A spin glass with local fields on the triangular lattice, repeating every 16 sites

The infinite triangular lattice consists of the integer points (x, y), with metric R² = x² + xy + y². Spins σ = ±1 have H = −Σ J σσ′ − Σ η σ, with bonds on the pairs at R² = 1. The couplings have periods (4,0) and (0,4). Counting x from 0 along each row, the rows y = 0 to 3 of a cell are abcd, efgh, ijkl, mnop. Two letters name a bond, which may cross into the next cell. Unless listed, J = 1 and η = 0.

Sample 1: J = −1 on am, cd, dm, dp, jk, op; η = −1 on a, i, n; η = 1 on j; η = −2 on m; η = 2 on l.
Sample 2: J = −1 on bn, cd, co, cp, dh, el, gh, hl, im, ip, jk, jn; η = −1 on l, m; η = 1 on b, d; η = −2 on h, i.
Sample 3: J = −1 on hk, jk, jm, lo; η = 1 on m; η = −2 on o.
Sample 4: J = −1 on fj, hk, ko, mn; η = −1 on m; η = 1 on e; η = −2 on b; η = 2 on l, p.

Bound each sample's ground-state energy per cell, E₀, over all configurations of the infinite lattice.

Per cell, E = −S + 2W, where S is the sum of the strengths |J| and |η|, and W is that sum over the broken (positive) terms. A loop with a negative product of J, or a path [a…b] with a negative product of J and its two end fields, must break one of these terms. If such loops and paths are weighted so that those through each term add to at most its strength, their total weight is at most W. Those tried here repeat no letter, paths have at most 6 terms, and loops must close in the infinite lattice.

Sample 1 has S = 56. Its shortest candidates have 3 terms ([am], [ij], [il], [jm], [jn], amn, cdg, cop, gjk, jkn, lop), and the best weights give W ≥ 6. Breaking am, cd, jk, op, i, j in every cell (a single letter is a field) would pay for these, but gives admn no break. Allowing up to 4, 5 terms (44, 141 candidates) gives 17/2, 9.
The certificate puts weight 1 on gjk, lop, [am], [il], [jm], admn, cdhg, [lkn], cfgdp. So E₀ ≥ −56 + 2·9 = −38.
Setting σ = +1 only on d breaks ad, am, dg, dh, jk, op, j, l, so W = 9 and E₀ = −38. The shortest loops and paths proved 67% of W. A ground state can break terms with spare strength only at zero density, and here these are ab, ae, ah, bc, be, bf, bn, bo, co, ef, eh, ei, el, fi, fj, hk, hl, ij, im, ip, jn, ko, mp, no.

Sample 2 has S = 56. Its shortest candidates have 3 terms ([dm], [hl], [im], abn, adh, bco, bno, cdg, eil, ghk, gjk, hkl, ijm, ilp, jmn), and the best weights give W ≥ 9. Breaking ad, bc, bn, cd, gk, hl, il, jm, m in every cell would pay for these, but gives ahdm no break. Allowing up to 4, 5, 6 terms (58, 187, 616 candidates) gives 47/4, 25/2, 13.
The certificate puts weight 1 on adh, cdg, gjk, hkl, ijm, ilp, [dm], abnm, bcpo, [bei], [hel], [hgfi], aefcon. So E₀ ≥ −56 + 2·13 = −30.
Setting σ = +1 only on d, k, l, m, n, o, p breaks ad, am, an, bo, dg, gh, gk, hk, il, jm, b, l, m, so W = 13 and E₀ = −30. The shortest loops and paths proved 69% of W. Strength is spare on bf, dp, fj, jn, kn, ko, lo, mp.

Sample 3 has S = 51. Its shortest candidates have 3 terms (ghk, gjk, hkl, ijm, jkn, jmn, klo, lop), and the best weights give W ≥ 4. Breaking hk, jk, jm, lo in every cell would pay for these, but gives [mno] no break. Allowing up to 4 terms (20 candidates) gives 5.
The certificate puts weight 1 on gjk, hkl, ijm, lop, [mno]. So E₀ ≥ −51 + 2·5 = −41.
Setting σ = −1 on the whole cell breaks hk, jk, jm, lo, m, so W = 5 and E₀ = −41. The shortest loops and paths proved 80% of W.

Sample 4 has S = 56. Its shortest candidates have 3 terms ([be], [mp], amn, fgj, fij, ghk, hkl, jmn, klo, kno), and the best weights give W ≥ 6. Breaking be, fj, hk, ko, mn, mp in every cell would pay for these, but gives [bfe] no break. Allowing up to 4 terms (37 candidates) gives 7.
The certificate puts weight 1 on fij, hkl, jmn, kno, [be], [mp], [bcp]. So E₀ ≥ −56 + 2·7 = −42.
Setting σ = +1 on the whole cell breaks fj, hk, ko, mn, b, m, so W = 7 and E₀ = −42. The shortest loops and paths proved 86% of W.

All this took 0.2 s, with the cell's loops and paths already listed.